The vorticity at which a superconducting ring nucleates in a uniform field

The linearized Ginzburg–Landau operator H = (−i∇ − A)² acts on the continuum ring 1/2 < r < 1, with ∂ψ/∂r = 0 at r = 1/2 and ∂ψ/∂r = 0 at r = 1. The field is B = 6, in the hole too, plus a line of 2/3 flux quanta at the centre, so A_φ = (2/3)/r + 3r. Which angular factor e^(imφ) has the lowest level E, and what is E?

Bounds are rounded outwards (lower ones down, upper ones up). Gaps come from the printed numbers.

The enclosed flux is Φ = 2/3 + 3r² quanta, and sector m has the potential (m − Φ)²/r². Since 17/12 ≤ Φ ≤ 11/3, any m < 1 or m > 4 has a higher potential everywhere than the nearer of those two, and can't be lowest. Put r = 1/2 + ½x and call the radial function f(x). For f > 0 obeying the boundary conditions, a sector's lowest level lies within the range of Hf/f (Barta). When its numerator and denominator are expanded in x^j(1 − x)^(n − j), with n the larger degree, Hf/f is a weighted mean of the ratios of their coefficients. Numerical solutions suggest separating the sectors at 1.3.

m = 2: Hf = [−(144 + 288x + 144x²)f″ − (144 + 144x)f′ + (49 − 252x + 198x² + 324x³ + 81x⁴)f]/(36 + 72x + 36x²), with f′(1) = 0 and f′(0) = 0.
  f = 25 + x² − 7x³ + 6x⁴ − x⁵, f′ = 2x − 21x² + 24x³ − 5x⁴,
  Hf/f = (937 − 1116x + 9175x² − 4735x³ − 3063x⁴ + 977x⁵ − 747x⁶ + 1179x⁷ + 162x⁸ − 81x⁹)/(900 + 1800x + 936x² − 180x³ − 252x⁴ + 144x⁵ + 144x⁶ − 36x⁷).
The ratios are 937/900 ≈ 1.04, 7317/9900 ≈ 0.74, 33979/47736 ≈ 0.71, 106950/132372 ≈ 0.81, 216768/232524 ≈ 0.93, 275704/268344 ≈ 1.03, 215168/203760 ≈ 1.06, 98304/98496 ≈ 1.00, 24192/27648 ≈ 0.88, 2688/3456 ≈ 0.78, all below 1.3.

m = 1: Hf = [−(144 + 288x + 144x²)f″ − (144 + 144x)f′ + (25 + 180x + 414x² + 324x³ + 81x⁴)f]/(36 + 72x + 36x²).
  f = 6 − 3x² + 2x³, f′ = −6x + 6x²,
  Hf/f = (1014 + 1944x − 183x² − 1138x³ − 396x⁴ − 144x⁵ + 405x⁶ + 162x⁷)/(216 + 432x + 108x² − 144x³ + 36x⁴ + 72x⁵).
The ratios are 1014/216 ≈ 4.69, 9042/1944 ≈ 4.65, 32775/7236 ≈ 4.53, 62597/14436 ≈ 4.34, 67592/16740 ≈ 4.04, 40464/11412 ≈ 3.55, 12224/4320 ≈ 2.83, 1664/720 ≈ 2.31, all above 1.3.

m = 3: Hf = [−(144 + 288x + 144x²)f″ − (144 + 144x)f′ + (361 − 684x − 18x² + 324x³ + 81x⁴)f]/(36 + 72x + 36x²).
  f = 6 + 6x² − 10x³ + 8x⁴ − 4x⁵ + x⁶, f′ = 12x − 30x² + 32x³ − 20x⁴ + 6x⁵,
  Hf/f = (438 − 648x + 6378x² − 13546x³ + 13274x⁴ + 104x⁵ − 4985x⁶ + 1170x⁷ − 666x⁸ + 81x¹⁰)/(216 + 432x + 432x² + 72x³ − 216x⁴ + 72x⁵ + 36x⁶ − 72x⁷ + 36x⁸).
The ratios are 438/216 ≈ 2.03, 3732/2592 ≈ 1.44, 20256/14040 ≈ 1.44, 66710/45000 ≈ 1.48, 134584/94032 ≈ 1.43, 181178/133344 ≈ 1.36, 177327/129708 ≈ 1.37, 128936/85392 ≈ 1.51, 63584/36396 ≈ 1.75, 17152/9072 ≈ 1.89, 1600/1008 ≈ 1.59, all above 1.3.

m = 4: Hf = [−(144 + 288x + 144x²)f″ − (144 + 144x)f′ + (961 − 1116x − 234x² + 324x³ + 81x⁴)f]/(36 + 72x + 36x²).
  f = 2 + 3x² − 2x³, f′ = 6x − 6x²,
  Hf/f = (1058 − 3096x + 5007x² − 2030x³ + 1692x⁴ + 1440x⁵ − 405x⁶ − 162x⁷)/(72 + 144x + 180x² + 144x³ − 36x⁴ − 72x⁵).
The ratios are 1058/72 ≈ 14.69, 4310/648 ≈ 6.65, 8649/2556 ≈ 3.38, 13595/5724 ≈ 2.38, 18752/7740 ≈ 2.42, 20184/6156 ≈ 3.28, 13296/2592 ≈ 5.13, 3504/432 ≈ 8.11, all above 1.3.

So the ground state has m = 2. Polynomials fitted to flatten Hf/f about the numerical energies, checked exactly, for it and for m = 3, which lies about 0.680 higher:
degree | E ≥ | E ≤ | m = 3 level ≥ | ≤ | E's gap/splitting | seconds
3 | 0.3 | 2.3 | −0.2 | 5.2 | 2.9 | 0.009
4 | 0.68 | 1.15 | 0.9 | 2.4 | 0.69 | 0.01
6 | 0.889 | 0.912 | 1.52 | 1.64 | 0.034 | 0.02
8 | 0.8995 | 0.9010 | 1.5759 | 1.5837 | 0.0022 | 0.02
11 | 0.900207 | 0.900221 | 1.579669 | 1.579767 | 2.1e-5 | 0.04
15 | 0.900213839 | 0.900213863 | 1.57971751 | 1.57971773 | 3.5e-8 | 0.05

The candidate sectors' lowest levels are about 3.747 (m = 1), 0.900 (m = 2), 1.580 (m = 3) and 5.292 (m = 4). The commutator bound H ≥ B would claim 6, which is false here: it omits a boundary term.

The lowest sector as B is scaled, with the flux line fixed:
factor | m | lower | upper
0.3 | 1 | 0.1114 | 0.1115
0.55 | 2 | 0.5740 | 0.5741
0.85 | 2 | 0.5486 | 0.5487
1 | 2 | 0.9002 | 0.9003
1.1 | 2 | 1.2651 | 1.2652
So E is lower at factor 0.85 than at 0.55, although the field is stronger.